OHe⁹⁺ at a bond length of 2, 4dδ state: a lower bound for an excited state, by cutting at its nodes

An electron moves around two fixed nuclei on the z axis: A, of charge 8, at z = −1, and B, of charge 2, at z = 1. Its distances are a from A and b from B. In atomic units, without the constant Coulomb energy between A and B,
  H = −∇²/2 + V, with V = −8/a − 2/b.
Use the prolate spheroidal coordinates λ = (a + b)/2 and μ = (a − b)/2, and let p = λ² − μ², so that λ ≥ 1, −1 ≤ μ ≤ 1 and V = 6μ/p − 10λ/p. The eigenfunctions with angular momentum 2 about the axis can be taken to be (x + iy)² times a function of λ times a function of μ. E is the energy of the one with one node in λ and no nodes in μ, named here by its united-atom limit. Numerically, E ≈ −2.63921 (computed). The task is to prove E ≥ −2.641 without a basis set.

With the factor (x + iy)² taken out, 2p(H + 2.641) acts as the sum of
  L = −(λ² − 1)∂²/∂λ² − 6λ∂/∂λ + 5.282λ² − 20λ and
  M = −(1 − μ²)∂²/∂μ² + 6μ∂/∂μ + 12μ − 5.282μ².
Let F be L's eigenvalue with one node, and G be M's with no nodes. If −2.641 is replaced by a higher energy, F + G falls, because p > 0, and it vanishes at E. So the claim is that F + G ≥ 0. Numerically F ≈ 4.4078 and G ≈ −4.3904, so the two lower bounds can afford to lose 0.0174 between them.

To bound an eigenvalue with n nodes, cut the range at any n points. Vanishing there is n conditions, so by the min–max principle the eigenvalue is at least the lowest of the pieces' own lowest eigenvalues, for functions that vanish at the cuts. Nothing is lost if the cuts are at the true nodes. By Barta's inequality, a piece's lowest eigenvalue is at least the infimum of w = Lφ/φ, or Mφ/φ, for any smooth φ that is positive inside it. Take φ to be exp(−S) times a factor that vanishes at the cuts, with separate coefficients in S on each piece. Each round works on one variable, and first tries moving its cuts, if any are free to move. If there are none, or that wins back too little of the loss, it adds a term instead. The terms to try are drawn at random from a short list, with some constants sized from the computed mean of λ on its outermost piece. They are judged by the total over the pieces, since moving the cuts can share out a gain. Optimized values are only computed. The losses come from the printed numbers, as does the final percentage, which is rounded up.

A hydrogen-like 4d orbital with this energy has its radial node at r ≈ 1.31. At that distance from the axis in the midplane, λ = √(1 + r²), so first cut at λ = 1.6. With only λ in S, some piece has no bound (computed), so include ln(λ) too.
On 1 ≤ λ ≤ 1.6, with φ = (1.6 − λ) exp(−αλ − β ln(λ)),
  w = −β(λ² − 1)/λ² + 6β + (6α − 20)λ + 5.282λ² − 2β(λ² − 1)/(λ(1.6 − λ)) − 2α(λ² − 1)/(1.6 − λ) + 6λ/(1.6 − λ) − (β/λ + α)²(λ² − 1).
The best choice is α ≈ 3.17 and β ≈ −0.300, for which inf w ≈ 12.5.
On λ ≥ 1.6, with φ = (λ − 1.6) exp(−αλ − β ln(λ)),
  w = −β(λ² − 1)/λ² + 6β + (6α − 20)λ + 5.282λ² + 2β(λ² − 1)/(λ(λ − 1.6)) + 2α(λ² − 1)/(λ − 1.6) − 6λ/(λ − 1.6) − (β/λ + α)²(λ² − 1).
The best choice is α ≈ 1.36 and β ≈ 2.75, for which inf w ≈ −2.5.

μ needs no cut.
On −1 ≤ μ ≤ 1, with φ = exp(−αμ),
  w = −α²(1 − μ²) + (12 − 6α)μ − 5.282μ².
The best choice is α ≈ 2.00, for which inf w ≈ −5.28.

Round 1. The bounds lose 6.9 on F and 0.89 on G, so work on F. The lowest piece is λ ≥ 1.6. A piece's level rises as it shrinks, so adjust the cut numerically, towards equal bounds. Rounded, the new cut is at λ = 1.911, and inf w on the pieces is 4.3921 and 4.3950.

Round 2. The bounds lose 0.016 on F and 0.89 on G, so work on G. The best S is about 2μ, for which w is −5.04, −4.32, −4.00, −4.21 and −4.82 at μ = −0.9, −0.5, 0, 0.4 and 0.8. Try another term in S:
  term | inf w
  ln(2 − μ) | −4.3906
  μ² | −4.4520
  μ⁴ | −4.5570
  1/(2 + μ) | −4.6126
  μ⁶ | −4.6630
Keep ln(2 − μ), so that S = αμ + β ln(2 − μ).

Round 3. The bounds lose 0.016 on F and 0.0002 on G, so work on F. An attempt to move the cut gains little. The piece whose bound is furthest below its own computed level is λ ≥ 1.911, where the best S is about 2.27277λ − 0.212 ln(λ), for which w is 4.446, 4.409, 4.425, 5.439 and 12.366 at λ = 2, 2.6, 3.7, 6.4 and 11.8. Try another term in S:
  term | inf w on each piece
  ln(1 + λ) | 4.4010, 4.4140
  ln(5 + λ) | 4.4002, 4.4049
  λ² | 4.3997, 4.3950
  1/(1 + λ) | 4.4006, 4.4028
On the unbounded piece, λ² or λ³ would send w to −∞, so neither is ever used there, and the last entry in such a row is just the old bound.
Keep ln(1 + λ), which has the highest total, so that S = αλ + β ln(λ) + γ ln(1 + λ).

The bounds are now about 4.4010 and −4.3906, whose sum is safely positive. So it is enough to prove F ≥ 4.396 and G ≥ −4.396. On each piece, try subsets of the terms, and keep the fewest that leave room for rounding. Round their coefficients one at a time, optimizing the rest again. With these rounded coefficients, each piece's inequality is one for a polynomial on an interval, and is proved by Bernstein subdivision:
  1 ≤ λ ≤ 1.911: φ = (1.911 − λ) exp(−S) with S = 2.316λ − 0.45 ln(1 + λ) gives w ≥ 4.396
  λ ≥ 1.911: φ = (λ − 1.911) exp(−S) with S = 2.297λ − 0.06 ln(λ) − 0.3 ln(1 + λ) gives w ≥ 4.396
  −1 ≤ μ ≤ 1: φ = exp(−S) with S = 2.315μ + 0.5 ln(2 − μ) gives w ≥ −4.396
Hence F + G ≥ 0, and E ≥ −2.641, which is within 0.068% of the computed E.